A two-dimensional donor in a disc with a magnetic field and a flux line: local-energy bounds

In effective atomic units, H = ½(−i∇ + A)² − 1/r acts in the 2D continuum region r < 0.5, with ψ = 0 at r = 0.5. The vector potential A_φ = 4r + 0.25/r describes a uniform field B = 8 and a line of 0.25 flux quanta at the centre. States go as e^(imφ). The wave function is regular at r = 0. Bound E, the lowest level with m = 0, from both sides. Levels are counted within that sector.

Bounds, including intermediate ones, are rounded outwards (lower ones down, upper ones up). Gaps and shortfalls come from the printed numbers.

Here ½(m/r + A_φ)² = 0.03125/r² + 1 + 8r², so the kinetic energy has angular momentum 1/4. The terms 1 + 8r² are at least 1. Removing the wall at r = 0.5 lowers every level, to the Coulomb level n = 1/4 + 1/2 = 3/4, so E ≥ −1²/(2·0.75²) + 1 ≥ 0.1111. A share 0.24 of the kinetic energy holds −1/r above its level n = 3/4, −(8/9)/0.24. The other 0.76 sees the empty cavity, whose lowest level exceeds 15.46, so E ≥ 0.76·15.46 − (8/9)/0.24 + 1 ≥ 9.045. The tangent 1/r ≤ (1/32)/r² + 8 turns the empty cavity's Bessel order 1/4 into 0. That function's first positive zero exceeds 2.404, so E ≥ 2.404²/0.5 − 8 + 1 ≥ 4.558.

Put r = ½x and write the radial function as r^(1/4) f(x). On 0 < x < 1,
  Hf = [−2x f″ − 3f′ − (2 − x − 2x³)f]/x.
The boundary condition is f(1) = 0. If f > 0 inside, E lies between the extremes of the local energy e = Hf/f (Barta). For e to stay finite, f needs f′(0) = −(2/3)f(0) (the cusp) and f″(1) = −(3/2)f′(1).

For f = a₀ + a₁x + a₂x² + a₃x³ that means 2a₀ + 3a₁ = 0, a₀ + a₁ + a₂ + a₃ = 0 and 3a₁ + 10a₂ + 21a₃ = 0, so f = 33 − 22x − 27x² + 16x³ = (1 − x)(33 + 11x − 16x²). Then e = (347 + 43x + 50x² + 22x³ − 32x⁴)/(33 + 11x − 16x²), which is least near x = 0.16 and greatest at x = 1, so 10.34 ≤ E ≤ 215/14.

Degree 4 allows:
  f = (1 − x)(15 + 5x − 10x² + 2x³) = 15 − 10x − 15x² + 12x³ − 2x⁴,
  f′ = −10 − 30x + 36x² − 8x³,
  f″ = −30 + 72x − 24x²,
  x·Hf = 185x − 232x² + 63x³ − 4x⁴ − 32x⁵ + 24x⁶ − 4x⁷,
  e = (185 − 47x + 16x² + 12x³ − 20x⁴ + 4x⁵)/(15 + 5x − 10x² + 2x³).
Expand both polynomials in x^j(1 − x)^(5 − j):
j | numerator | denominator | ratio
0 | 185 | 15 | 12.33
1 | 878 | 80 | 10.98
2 | 1678 | 160 | 10.49
3 | 1628 | 152 | 10.71
4 | 789 | 69 | 11.43
5 | 150 | 12 | 12.50
The denominators are positive, so f has no other zero and e is a weighted mean of the ratios. Rows 2 and 5, rounded outwards, prove 10.48 ≤ E ≤ 12.50.

Degree 8 does better:
  f = (1 − x)(906 + 302x − 491x² − 125x³ + 124x⁴ + 38x⁵ − 36x⁶ + 6x⁷) = 906 − 604x − 793x² + 366x³ + 249x⁴ − 86x⁵ − 74x⁶ + 42x⁷ − 6x⁸,
  f′ = −604 − 1586x + 1098x² + 996x³ − 430x⁴ − 444x⁵ + 294x⁶ − 48x⁷,
  f″ = −1586 + 2196x + 2988x² − 1720x³ − 2220x⁴ + 1764x⁵ − 336x⁶,
  x·Hf = 10044x − 6704x² − 8677x³ + 3390x⁴ + 4607x⁵ − 3616x⁶ + 1156x⁷ − 118x⁸ − 154x⁹ + 84x¹⁰ − 12x¹¹,
  e = (10044 + 3340x − 5337x² − 1947x³ + 2660x⁴ − 956x⁵ + 200x⁶ + 82x⁷ − 72x⁸ + 12x⁹)/(906 + 302x − 491x² − 125x³ + 124x⁴ + 38x⁵ − 36x⁶ + 6x⁷).
Expand both polynomials in x^j(1 − x)^(9 − j):
j | numerator | denominator | ratio
0 | 10044 | 906 | 11.08609
1 | 93736 | 8456 | 11.08515
2 | 382967 | 34541 | 11.08732
3 | 897910 | 80998 | 11.08558
4 | 1331485 | 120131 | 11.08361
5 | 1295688 | 116894 | 11.08430
6 | 827977 | 74687 | 11.08596
7 | 335368 | 30252 | 11.08581
8 | 78243 | 7059 | 11.08415
9 | 8026 | 724 | 11.08564
Rows 4 and 2, rounded outwards, prove 11.08360 ≤ E ≤ 11.08732. Subdivision sharpens that to 11.08492 ≤ E ≤ 11.08610, with e least near x = 0.53.

The next level in the sector is Δ ≈ 53.1 higher. Polynomials fitted to flatten e about a numerical solution's energy, checked exactly, give:
degree | lower | upper | gap/Δ | seconds
5 | 10.97 | 11.21 | 0.0045 | 0.008
7 | 11.0833 | 11.0874 | 7.7e-5 | 0.01
9 | 11.085272 | 11.085320 | 9.0e-7 | 0.01

At E ≈ 11.085 the eigenfunction's series begins 1 − 0.667x − 0.875x² + 0.404x³ + 0.278x⁴ − 0.108x⁵, and f/906 begins 1 − 0.667x − 0.875x² + 0.404x³ + 0.275x⁴ − 0.0949x⁵. The printed f of degree 8 has ⟨r⟩ ≈ 0.2203, against 0.2203 for the eigenfunction (both uncertified). Its bounds are 2.2e-5 Δ apart, while its mean energy agrees with E to 1e-8 Δ. The comparison bounds fall short of the best upper bound by 0.21 Δ (free atom), 0.038 Δ (shared kinetic energy) and 0.12 Δ (inverse-square tangent).

Local-energy bounds on the lowest level at five values of m:
m | lower | upper
1 | 36.488 | 36.489
0 | 11.085 | 11.086
−1 | 17.482 | 17.483
−2 | 36.596 | 36.597
−3 | 60.458 | 60.459
So E lies below every level of m = 1, −1, −2 and −3.